Building the Kantorovich potential of four atoms on 11 sites of a square lattice

A finite lattice model has four atoms, at most one per site. The sites are A (1,0), B (2,0), C (3,0), D (4,0), E (1,1), F (2,1), G (3,1), H (0,2), J (1,2), K (2,2), L (2,3):

    A B C D
    E F G
  H J K
      L

The soft-core pair energy 200/(1 + r⁶/27) is rounded to w = 193, 154, 59, 36, 10, 7, 5, 2, 1 at squared distances r² = 1, 2, 4, 5, 8, 9, 10, 13, 20. The mean occupations are ρ = A 0.3, B 0.45, C 0.7, D 0.3, E 0.3, F 0.65, G 0.45, H 0.15, J 0.25, K 0.3, L 0.15. A plan is a mixture of configurations (lists of occupied sites) with these means, and V is the least mean repulsion of any plan. No quantum state with these occupations has less.

The pair energies are
    B   C   D   E   F   G   H   J   K   L
A 193  59   7 193 154  36  36  59  36   5
B     193  59 154 193 154  10  36  59   7
C         193  36 154 193   2  10  36   5
D               5  36 154   1   2  10   2
E                 193  59 154 193 154  36
F                     193  36 154 193  59
G                           5  36 154  36
H                             193  59  36
J                                 193 154
K                                     193

Given any potential u on the sites, call a configuration's repulsion minus its sum of u its net energy. If c is the lowest of the 330 net energies, averaging gives V ≥ c + Σ u_i ρ_i. Start from the Fermi–Amaldi potential, 3/4 of Σ_{j≠i} w_ij ρ_j, rounded: u = A 252, B 361, C 281, D 196, E 322, F 380, G 349, H 120, J 244, K 294, L 132. The lowest is BDHK, with c = 198 − 361 − 196 − 120 − 294 = −773, so V ≥ −773 + 1181.2 = 408.2.

If every lowest configuration has at most k atoms in a set S, but ρ(S) > k, raising u on S by δ gains δ(ρ(S) − k), until a fuller configuration ties. Each step scans many sets for an S with a large gain. It lists the configurations that are lowest, then one that ties with them soonest and its present net energy.
1. S = CF has ρ = 1.35 but gets none from BDHK. ACGJ has 1 there, at 393 − 252 − 281 − 349 − 244 = −733, so δ = 40. Now u = (252, 361, 321, 196, 322, 420, 349, 120, 244, 294, 132), c = −773, V ≥ 462.2.
2. S = BCFG has ρ = 2.25 but gets at most 2 from ACGJ, BDHK. BFGH has 3 there, at 591 − 361 − 420 − 349 − 120 = −659, so δ = 114. Now u = (252, 475, 435, 196, 322, 534, 463, 120, 244, 294, 132), c = −1001, V ≥ 490.7.
3. S = AEFK has ρ = 1.55 but gets 1 from ACGJ, BFGH. BDFK has 2 there, at 550 − 475 − 196 − 534 − 294 = −949, so δ = 52. Now u = (304, 475, 435, 196, 374, 586, 463, 120, 244, 346, 132), c = −1053, V ≥ 519.3.
4. S = BCE has ρ = 1.45 but gets 1 from ACGJ, BDFK, BFGH. CEFL has 2 there, at 483 − 435 − 374 − 586 − 132 = −1044, so δ = 9. Now u = (304, 484, 444, 196, 383, 586, 463, 120, 244, 346, 132), c = −1062, V ≥ 523.35.
5. S = BC has ρ = 1.15 but gets 1 from ACGJ, BDFK, BFGH, CEFL. BCFH has 2 there, at 588 − 484 − 444 − 586 − 120 = −1046, so δ = 16. Now u = (304, 500, 460, 196, 383, 586, 463, 120, 244, 346, 132), c = −1078, V ≥ 525.75.
6. S = ABCDEFG has ρ = 3.15 but gets 3 from ACGJ, BCFH, BDFK, BFGH, CEFL. CEFG has 4 there, at 828 − 460 − 383 − 586 − 463 = −1064, so δ = 14. Now u = (318, 514, 474, 210, 397, 600, 477, 120, 244, 346, 132), c = −1120, V ≥ 527.85.
7. S = ABE has ρ = 1.05 but gets 1 from ACGJ, BCFH, BDFK, BFGH, CEFG, CEFL. BCEK has 2 there, at 632 − 514 − 474 − 397 − 346 = −1099, so δ = 21. Now u = (339, 535, 474, 210, 418, 600, 477, 120, 244, 346, 132), c = −1141, V ≥ 528.9.
8. S = ADEH has ρ = 1.05 but gets 1 from ACGJ, BCEK, BCFH, BDFK, BFGH, CEFG, CEFL. ACEG has 2 there, at 576 − 339 − 474 − 418 − 477 = −1132, so δ = 9. Now u = (348, 535, 474, 219, 427, 600, 477, 129, 244, 346, 132), c = −1150, V ≥ 529.35.
9. S = BCDGL has ρ = 2.05 but gets 2 from ACEG, ACGJ, BCEK, BCFH, BDFK, BFGH, CEFG, CEFL. CEGL has 3 there, at 365 − 474 − 427 − 477 − 132 = −1145, so δ = 5. Now u = (348, 540, 479, 224, 427, 600, 482, 129, 244, 346, 137), c = −1160, V ≥ 529.6.

The lowest configurations can now be mixed into ρ, and such a plan attains the bound:
probability | configuration | repulsion | sum of u
0.3 | BDFK | 59 + 193 + 59 + 36 + 10 + 193 = 550 | 1710
0.25 | ACGJ | 59 + 36 + 59 + 193 + 10 + 36 = 393 | 1553
0.15 | BCFH | 193 + 193 + 10 + 154 + 2 + 36 = 588 | 1748
0.1 | CEFG | 36 + 154 + 193 + 193 + 59 + 193 = 828 | 1988
0.1 | CEFL | 36 + 154 + 5 + 193 + 36 + 59 = 483 | 1643
0.05 | ACEG | 59 + 193 + 36 + 36 + 193 + 59 = 576 | 1736
0.05 | CEGL | 36 + 193 + 5 + 59 + 36 + 36 = 365 | 1525
Hence V = 0.3·550 + 0.25·393 + 0.15·588 + 0.1·828 + 0.1·483 + 0.05·576 + 0.05·365 = 529.6, which is 258.15 below the mean field, Σ_{i<j} w_ij ρ_i ρ_j ≈ 787.75. Relative to that 258.15, the gap was 47% initially, 15% after step 2, 1.5% after step 5, 0.27% after step 7 and 0.097% after step 8.

Other starting points would have given:
trial potential | u, rounded | lowest | V ≥ | gap
zero | 0, 0, 0, 0, 0, 0, 0, 0, 0, 0, 0 | ADHL | 87 | 171%
the Hartree potential Σ_{j≠i} w_ij ρ_j | 336, 481, 375, 262, 429, 507, 466, 160, 326, 393, 176 | BDEK | 452.1 | 30%
the potential of ρ less the one unit of charge nearest the site (its own first) | 201, 375, 317, 127, 294, 440, 360, 48, 181, 257, 62 | CEGL | 496.1 | 13%